Weighted clusters for the transverse-field Ising ferromagnet on the anisotropic honeycomb lattice, J = (−1, −0.2), h = 1.5

Spins 1/2 with Pauli matrices X, Y, Z sit on the infinite anisotropic honeycomb lattice. Its 2D cell has two sites (A1, A2), and A2(−1,0) is A2 shifted by (−1,0) cells. Each cell's three bonds form two symmetry classes:
class 1, J₁ = −1: A1–A2, A1–A2(−1,0) (making chains)
class 2, J₂ = −0.2: A1–A2(0,−1) (making dimers)
H = Σ J ZᵢZⱼ − h Σ Xᵢ counts each bond once, with h = 1.5. Bound the ground-state energy per site, e.

Bounds are rounded outwards (lower ones down, upper ones up), and a tiny safety margin can shift even round values. Unless stated otherwise, gaps and percentages come from the printed numbers.

Let z₁, z₂ be the means of ⟨ZZ⟩ over each class and x that of ⟨X⟩ over the sites. Then e = −z₁ − 0.1 z₂ − 1.5 x. A site's X term anticommutes with its half of its bonds, of norm 1.1. Their squares add, so e ≥ −√(1.5² + 1.1²) ≥ −1.8602.

Any state bounds e from above. These repeat a unit along the given cell vectors, perhaps with commuting or disjoint gates on top, so that interval arithmetic can evaluate them on the infinite lattice.
optimized unit | repeated by | e ≤
two unentangled spins | (1,0) (0,1) | −1.6113
two spins with 3 commuting gates exp(−iθSᶻSᶻ), one a bond, in local axes | (1,0) (0,1) | −1.6590
one 16-site cluster | (3,−1) (1,−3) | −1.6636
one 16-site cluster joined by one 4-site gate | (3,−1) (1,−3) | −1.6717

For Anderson's cluster bound, spread one cell's total couplings, −2 for z₁, −0.2 for z₂ and −3 for x, over the matching terms in a cluster, to make an operator W. Averaged over its symmetry copies, ⟨W⟩ = 2e in the ground state, so e ≥ λ/2 for its lowest eigenvalue λ. The weights can be tuned, and other terms added with weights that cancel over equivalent places, since neither changes that average. These are six of 44 clusters tried with tuned weights, each the best trade-off of bound and simplicity in its size range, except III, picked as a weaker contrast:
I, A1 with its three neighbours: A1, A2(0,−1), A2, A2(−1,0)
II, A1 with two of its three neighbours and four further sites: A1, A2, A2(−1,0), A1(0,1), A1(−1,1), A1(1,0), A1(−1,0)
III, a hexagon with two of its six neighbours: A1, A2, A1(1,0), A2(1,−1), A1(1,−1), A2(0,−1), A1(0,1), A2(1,−2)
IV, A1 with two of its three neighbours and six further sites: A1, A2, A2(−1,0), A1(0,1), A1(−1,1), A1(1,0), A1(−1,0), A2(1,0), A2(−2,0)
V, A1 with its three neighbours and six further sites: A1, A2(0,−1), A2, A2(−1,0), A1(0,1), A1(−1,1), A1(1,0), A1(−1,0), A2(1,0), A2(−2,0)
VI, A1 with its three neighbours and eight further sites: A1, A2(0,−1), A2, A2(−1,0), A1(0,−1), A1(1,−1), A1(0,1), A1(−1,1), A1(1,0), A1(−1,0), A2(1,0), A2(−2,0)

The table has certified lower bounds on e, with the number of free weights in brackets. The gap is from a row's best bound to the best trial state's energy, relative to that energy's magnitude, 1.6717.
cluster | sites | bonds by class | equal weights | tuned weights | added pair terms | added three-site terms | gap | seconds
I | 4 | 2+1 | −1.8318 | −1.7318 (2) | none free | none free | 3.6% | <0.1
II | 7 | 4+2 | −1.8088 | −1.7014 (4) | −1.6951 (15) | −1.6951 (45) | 1.4% | 0.3
III | 8 | 4+4 | −1.8298 | −1.7262 (3) | −1.7222 (8) | −1.7221 (22) | 3.0% | 0.4
IV | 9 | 6+2 | −1.7711 | −1.6940 (6) | −1.6897 (31) | −1.6895 (147) | 1.1% | 6
V | 10 | 6+3 | −1.8006 | −1.6908 (8) | −1.6882 (44) | not run | 0.99% | 2
VI | 12 | 8+3 | −1.7678 | −1.6892 (10) | −1.6855 (63) | not run | 0.83% | 17
On VI, tuned weights close 82% of the gap from −1.7678 and added pair terms 3.9%. The 7 sites of II beat the 8 of III by 0.027.

Number the sites of V from 1 to 10. Each row's terms share its weight evenly.
for | terms | equal weight | mean in a ground state of that W | tuned weight
z₁ | 1–3, 1–4 | −2/3 | 0.651 | −1.14
z₁ | 3–7, 4–8 | −2/3 | 0.629 | −0.66
z₁ | 7–9, 8–10 | −2/3 | 0.563 | −0.2
z₂ | 1–2 | −1/15 | 0.158 | −0.08
z₂ | 3–5, 4–6 | −2/15 | 0.156 | −0.12
x | 1 | −0.3 | 0.621 | −0.92
x | 2 | −0.3 | 0.986 | −0.02
x | 3, 4 | −0.6 | 0.630 | −1.41
x | 5, 6 | −0.6 | 0.987 | −0.03
x | 7, 8 | −0.6 | 0.671 | −0.55
x | 9, 10 | −0.6 | 0.811 | −0.07
Equal weights let x be 0.621 on site 1 but 0.987 on the equivalent site 5. Tuning gives these two terms the weights −0.92 and −0.015, and both means become 0.832 in a mixture of the tuned W's lowest states. With these rounded weights, interval Cholesky factorization proves W ≥ −3.3815, so e ≥ −1.6908.

That optimum still tells apart operators that the lattice makes equivalent. Added terms equalize the sets (a) and (b) in turn, each the best of up to four tried, using five of the 36 further free weights.
set | added terms | mean just before its turn | weight
(a) | Z₂Z₇, Z₂Z₈ | 0.276 | 0.015
(a) | Z₄Z₅, Z₃Z₆ | 0.227 | −0.041
(a) | Z₅Z₉, Z₆Z₁₀ | 0.376 | 0.026
(b) | Z₁Z₇, Z₁Z₈ | 0.279 | 0.02
(b) | Z₃Z₄ | 0.279 | 0.002
(b) | Z₃Z₉, Z₄Z₁₀ | 0.269 | −0.034
(b) | Z₅Z₆ | 0.394 | 0.012
The eleven earlier weights are now −1.155, −0.677, −0.168, −0.084, −0.116, −0.908, −0.024, −1.514, 0, −0.497, −0.057. With this rounding, W ≥ −3.3778, so e ≥ −1.6889, a gain of 0.0019. With unrounded weights, the two steps bring 73% and 27% of the gain. The table's −1.6882 comes from a separate certificate, with all 44 free weights tuned to seven decimals.

The best lower bound is the table's entry for VI with added pair terms, whose certificate isn't printed. So −1.6855 ≤ e ≤ −1.6717, which is 0.0604 to 0.0742 below the unentangled state's −1.6113. Quantum Monte Carlo on 968 sites at temperature 1/10 gives an uncertified −1.6786 ± 0.0005, 50% of the way from the lower bound to the upper.
uncertified mean | optimum of cluster VI | best trial state | difference × coefficient in e
z₁ | 0.4078 | 0.3677 | 0.0401
z₂ | 0.2155 | 0.0391 | 0.0176
x | 0.8374 | 0.8667 | −0.0440
The last column adds up to 0.0137, which differs from cluster VI's gap of 0.0138 owing to rounding.

Retuning cluster V, without added terms, at other values of h gives these bounds, beside its uncertified means:
h | e ≥ | z₁ | z₂ | x
0 | −1.1001 | 1.00 | 1.00 | 0.00
0.5 | −1.1576 | 0.95 | 0.95 | 0.23
1 | −1.3417 | 0.75 | 0.71 | 0.52
2 | −2.1346 | 0.27 | 0.12 | 0.92
2.5 | −2.6054 | 0.21 | 0.07 | 0.95
3.5 | −3.5741 | 0.15 | 0.04 | 0.98
Used as a trial state at another h, the original ground state has energy e + (−x)(h − 1.5), which can't be below that row's bound. Since e ≤ −1.6717, h = 2 gives x ≤ (−2.1346 + 1.6717)/(−0.5) ≤ 0.926 and h = 1 gives x ≥ (−1.3417 + 1.6717)/0.5 ≥ 0.660.